Lower bounds from smaller clusters, for charges (−1, −1, +3, +1, −2) of masses (5, 5, 2, 2, 1) in a plane

Five point charges move in a continuous plane, with H = Σ pᵢ²/2mᵢ + Σᵢ<ⱼ qᵢqⱼ/rᵢⱼ and ħ = 1. Particles 1 to 5 have charges −1, −1, +3, +1, −2 and masses 5, 5, 2, 2, 1. E is the bottom of the spectrum, at zero total momentum, with identical particles symmetric in space. Labels such as 13 name groups of particles. Bound E by splitting H.

Bounds are rounded outwards (lower ones down, upper ones up). Gaps, and percentages of them, come from the printed numbers.

If H is split into pieces, E is at least the sum of their ground energies. An attraction −g/r with kinetic energy νk²/2, where the momentum k is conjugate to the separation, has the ground energy −2g²/ν. An isolated pair has ν = 1/mᵢ + 1/mⱼ:
attracting pairs | g | ν | energy alone
13, 23 | 3 | 0.7 | −180/7
14, 24 | 1 | 0.7 | −20/7
35 | 6 | 1.5 | −48
45 | 2 | 1.5 | −16/3

Drop the repulsions (12, 15, 25, 34) and divide each particle's kinetic energy equally among its attractions. Rounded down, the pairs get ν₁₃ = ν₁₄ = ν₂₃ = ν₂₄ = 4/15; ν₃₅ = ν₄₅ = 2/3, so E ≥ −2[2 × 9/(4/15) + 2 × 1/(4/15) + 36/(2/3) + 4/(2/3)] = −270.00. Better, particle 1 gives all to 13; 2 gives all to 23; 3 gives 0.5 to 13 and 0.5 to 23; 4 gives 0.3 to 14, 0.3 to 24 and 0.4 to 45; 5 gives 0.9 to 35 and 0.1 to 45. Then ν₁₃ = ν₂₃ = 0.45; ν₁₄ = ν₂₄ = 0.15; ν₃₅ = 0.9; ν₄₅ = 0.3, and E ≥ −2[2 × 9/0.45 + 2 × 1/0.15 + 36/0.9 + 4/0.3] ≥ −213.34.

At zero total momentum p₁ can be eliminated, and any combination Σcₙpₙ with cⱼ − cᵢ = 1 (and c₁ = 0) is conjugate to the separation of i and j. A semidefinite program picks
k₁₃ = 0.583p₂ + p₃ + 0.454p₄ + 0.678p₅, ν₁₃ = 0.53
k₁₄ = 0.276p₂ + 0.215p₃ + p₄ + 0.292p₅, ν₁₄ = 0.257
k₂₃ = −0.583p₂ + 0.417p₃ − 0.129p₄ + 0.095p₅, ν₂₃ = 0.53
k₂₄ = −0.276p₂ − 0.061p₃ + 0.724p₄ + 0.016p₅, ν₂₄ = 0.257
k₃₅ = −0.213p₃ + 0.108p₄ + 0.787p₅, ν₃₅ = 1.303
k₄₅ = 0.082p₃ − 0.545p₄ + 0.455p₅, ν₄₅ = 0.586
To three decimals, Σνk² is 0.399p₂² + 0.698p₃² + 0.699p₄² + 1.199p₅² + 0.399p₂·p₃ + 0.399p₂·p₄ + 0.399p₂·p₅ + 0.4p₃·p₄ + 0.399p₃·p₅ + 0.4p₄·p₅, and twice the kinetic energy is 0.4p₂² + 0.7p₃² + 0.7p₄² + 1.2p₅² + 0.4p₂·p₃ + 0.4p₂·p₄ + 0.4p₂·p₅ + 0.4p₃·p₄ + 0.4p₃·p₅ + 0.4p₄·p₅. Unrounded, the latter minus the former is positive semidefinite. So E ≥ −2[2 × 9/0.53 + 2 × 1/0.257 + 36/1.303 + 4/0.586] ≥ −152.40.

A triple can also keep part of a repulsion. Each takes a positive part of the kinetic form, which fixes its three ν (rounded here, with their shares of the isolated values; the rest of each is spent in triples that lack that pair). Its energy is at least inf (hφ)/φ for its Hamiltonian h and any φ > 0 (Barta). Here log φ is a polynomial of 255 terms in compactified distances, and Bernstein expansions verify the infimum. With optimized shares:
134 (and likewise 234): potential −0.48/r₁₃ − 1/r₁₄ + 0.75/r₃₄, with ν₁₃ = 0.1099 (16%), ν₁₄ = 0.3555 (51%), ν₃₄ = 0.1180 (12%). Its pair 14 alone would have −5.626, and the triple is above −5.710.
123: potential −1.02/r₁₃ − 1.02/r₂₃ + 1/r₁₂, with ν₁₃ = 0.2402 (34%), ν₂₃ = 0.2402 (34%), ν₁₂ = 0.0503 (13%). Its pair 13 alone would have −8.663, and the triple is above −10.647.
135 (and likewise 235): potential −1.5/r₁₃ − 2.4/r₃₅ + 2/r₁₅, with ν₁₃ = 0.2871 (41%), ν₃₅ = 0.5732 (38%), ν₁₅ = 0.2491 (21%). Its pair 35 alone would have −20.10, and the triple is above −20.448.
345: potential −1.2/r₃₅ − 2/r₄₅ + 1.5/r₃₄, with ν₃₅ = 0.3416 (23%), ν₄₅ = 0.8441 (56%), ν₃₄ = 0.1876 (19%). Its pair 45 alone would have −9.478, and the triple is above −11.459.
No attraction goes to 124, 145 or 245. So E ≥ −2 × 5.710 − 10.647 − 2 × 20.448 − 11.459 ≥ −74.43.

From above, 300 correlated Gaussians give E ≤ −64.59, in ball arithmetic. Relative to that energy:
pieces | E ≥ | gap | seconds
pairs, equal shares | −270.00 | 318% | –
pairs, tuned shares | −213.34 | 230% | –
pairs, mixed momenta | −152.40 | 136% | 0.03
triples | −74.43 | 15% | 250
Thus −74.43 ≤ E ≤ −64.59, from the row for triples. Triples close 89% of the gap that pairs leave.

The rest is uncertified. The triples' own trial energies add up to −73.28, so up to about 12% of their gap comes from bounding them, and the rest from the splitting. With the repulsions dropped, the best triples would give about −147. In the Gaussian state the repulsion is 7.95 (12), 28.3 (15, 25) and 12.5 (34), or 56% of the pairs' gap of 87.81. Each triple's mean in that state exceeds its bound. The last column is the loss, relative to |E|, of the best splitting without that triple and its copies.
triple | mean | excess, over all copies | loss without it
134 (×2) | −4.685 | 2.050 | 4.8%
123 | −9.239 | 1.408 | 8.9%
135 (×2) | −18.133 | 4.630 | 45%
345 | −9.722 | 1.737 | 9.1%

The relaxations' optimal ⟨1/r⟩, beside the Gaussian state's:
pairs | coupling | pairs' optimum | triples' optimum | Gaussians
12 | +1 | dropped | 6.1 | 7.95
13, 23 | −3 | 22.6 | 13 | 13.4
14, 24 | −1 | 15.6 | 8.1 | 4.99
15, 25 | +2 | dropped | 5.3 | 7.07
34 | +3 | dropped | 4.3 | 4.16
35 | −6 | 18.4 | 13 | 13.0
45 | −2 | 13.7 | 6.8 | 4.71